A copper complex with 18 nuclei, in a field

An electron spin 1/2 has H = 100 Sᶻ + Σ A S·I (model values, MHz) with 1 × ⁶³Cu (I = 3/2, A = 50), 8 × ¹H (I = 1/2, A = 40), 1 × ¹H (I = 1/2, A = 24) and 8 × ³⁵Cl (I = 3/2, A = 1). Bound the lowest energy E at M = Sᶻ + Σ Iᶻ = −23/2, −1/2 and 25/2.

Bounds are rounded outwards (lower ones down, upper ones up), and the pieces' minima and the coefficients in Hψ/ψ are rounded down. Gains and percentages come from the printed bounds.

A star of bonds has no sign problem, so by Perron–Frobenius each group's total spin K is maximal in the lowest state, K = (3/2, 4, 1/2, 12). Give each a piece A S·K + βSᶻ − μm, with m = Sᶻ + Kᶻ. These sum to H − μM if Σβ = 100 + 3μ, and then E ≥ μM + the sum of their minima. Their lower Breit–Rabi levels are −A/4 − μm − ½√(A²(K+½)² + 2Aβm + β²), or AK/2 ± β/2 − μm in the stretched states m = ±(K+½). With μ = 0, β = (62, 7, 31, 0) gives E ≥ −83.289 − 102.749 − 25.603 − 6.500 = −218.141 at every M.

Barta's bound is E ≥ min Hψ/ψ for any ψ > 0, with the off-diagonal elements made negative. View a group as 2K qubits with n up, and take ψ = Π zⁿ. To the diagonal energy, flip-flops add −Σ|A|z(2K − n)/2 with the electron up, and −Σ|A|n/(2z) with it down.

M = −23/2. The basis state Sᶻ = 1/2, Kᶻ = (−3/2, −4, −1/2, −6) gives E ≤ (100 − 50×3/2 − 40×4 − 24×1/2 − 1×6)/2 = −76.5. With μ = −5 the minima are:
  A = 50, β = 21, at m = 0: −12.5 − ½√(100² + 21²) ≥ −63.591
  A = 40, β = 47, at m = 1/2: −10 + 2.5 − ½√(180² + 1880 + 47²) ≥ −103.011
  A = 24, β = 9, at m = 0: −6 − ½√(24² + 9²) ≥ −18.817
  A = 1, β = 8, at m = −23/2: −0.25 − 57.5 − ½√(12.5² − 184 + 8²) ≥ −60.761
So E ≥ −63.591 − 103.011 − 18.817 − 60.761 + 57.5 = −188.68. With z = (0.995, 0.694, 0.326, 0.0103), Hψ/ψ is at least:
  electron up, Σn = 6: −269.201 + 49.875n₁ + 33.88n₂ + 15.912n₃ + 0.505n₄, least at (0, 0, 0, 6): −266.171
  electron down, Σn = 7: 79.5 − 50.126n₁ − 48.819n₂ − 48.81n₃ − 49.044n₄, least at (3, 0, 0, 4): −267.054
So E ≥ −267.054 by Barta. Diagonalizing 88 states certifies [−155.310, −155.309], with ⟨Kᶻ⟩ ≈ (0.29, 0.46, −0.09, −11.97).

M = −1/2. The basis state Sᶻ = −1/2, Kᶻ = (3/2, 4, 1/2, −6) gives E ≤ −(100 + 50×3/2 + 40×4 + 24×1/2 − 1×6)/2 = −170.5. With μ = −0.6 the minima are:
  A = 50, β = 46.2, at m = 1: −12.5 + 0.6 − ½√(100² + 4620 + 46.2²) ≥ −76.620
  A = 40, β = 6, at m = 7/2: −10 + 2.1 − ½√(180² + 1680 + 6²) ≥ −100.253
  A = 24, β = 27, at m = 0: −6 − ½√(24² + 27²) ≥ −24.063
  A = 1, β = 19, at m = −15/2: −0.25 − 4.5 − ½√(12.5² − 285 + 19²) ≥ −12.370
So E ≥ −76.620 − 100.253 − 24.063 − 12.370 + 0.3 = −213.006. With z = (1.2, 1.2, 1.2, 1.1), Hψ/ψ is at least:
  electron up, Σn = 17: −389.1 + 55n₁ + 44n₂ + 26.4n₃ + 1.05n₄, least at (0, 0, 0, 17): −371.25
  electron down, Σn = 18: 79.5 − 45.834n₁ − 36.667n₂ − 22n₃ − 0.955n₄, least at (3, 8, 1, 6): −379.068
So E ≥ −379.068 by Barta. Diagonalizing 144 states certifies [−186.3949, −186.3948], with ⟨Kᶻ⟩ ≈ (1.47, 3.94, 0.49, −5.95).

M = 25/2. The basis state Sᶻ = −1/2, Kᶻ = (3/2, 4, 1/2, 7) gives E ≤ −(100 + 50×3/2 + 40×4 + 24×1/2 + 1×7)/2 = −177. With μ = −0.2 the minima are:
  A = 50, β = 59, at m = 1: −12.5 + 0.2 − ½√(100² + 5900 + 59²) ≥ −81.908
  A = 40, β = 3, at m = 7/2: −10 + 0.7 − ½√(180² + 840 + 3²) ≥ −100.472
  A = 24, β = 30.4, at m = 0: −6 − ½√(24² + 30.4²) ≥ −25.366
  A = 1, β = 7, at m = 15/2: −0.25 + 1.5 − ½√(12.5² + 105 + 7²) ≥ −7.557
So E ≥ −81.908 − 100.472 − 25.366 − 7.557 − 2.5 = −217.803. With z = (2, 2.8, 5.3, 150), Hψ/ψ is at least:
  electron up, Σn = 30: −2541.1 + 75n₁ + 76n₂ + 75.6n₃ + 75.5n₄, least at (3, 2, 1, 24): −276.5
  electron down, Σn = 31: 79.5 − 37.5n₁ − 27.143n₂ − 14.265n₃ − 0.504n₄, least at (3, 8, 1, 19): −273.985
So E ≥ −276.5 by Barta. Diagonalizing 72 states certifies [−192.2550, −192.2549], with ⟨Kᶻ⟩ ≈ (1.48, 3.96, 0.50, 7.03).

Each bound's distance from the upper end of E's enclosure, relative to that end's gain below the basis state. The last two bounds optimize a log ψ that is quadratic in the n's:
M | gain | pieces | Barta | quadratic, lower | quadratic, upper
−23/2 | 78.809 | 42% | 142% | −155.56 (0.32%) | −155.309 (<0.01%)
−1/2 | 15.8948 | 167% | 1212% | −196.03 (61%) | −186.3854 (0.059%)
25/2 | 15.2549 | 167% | 552% | −198.13 (39%) | −192.2518 (0.020%)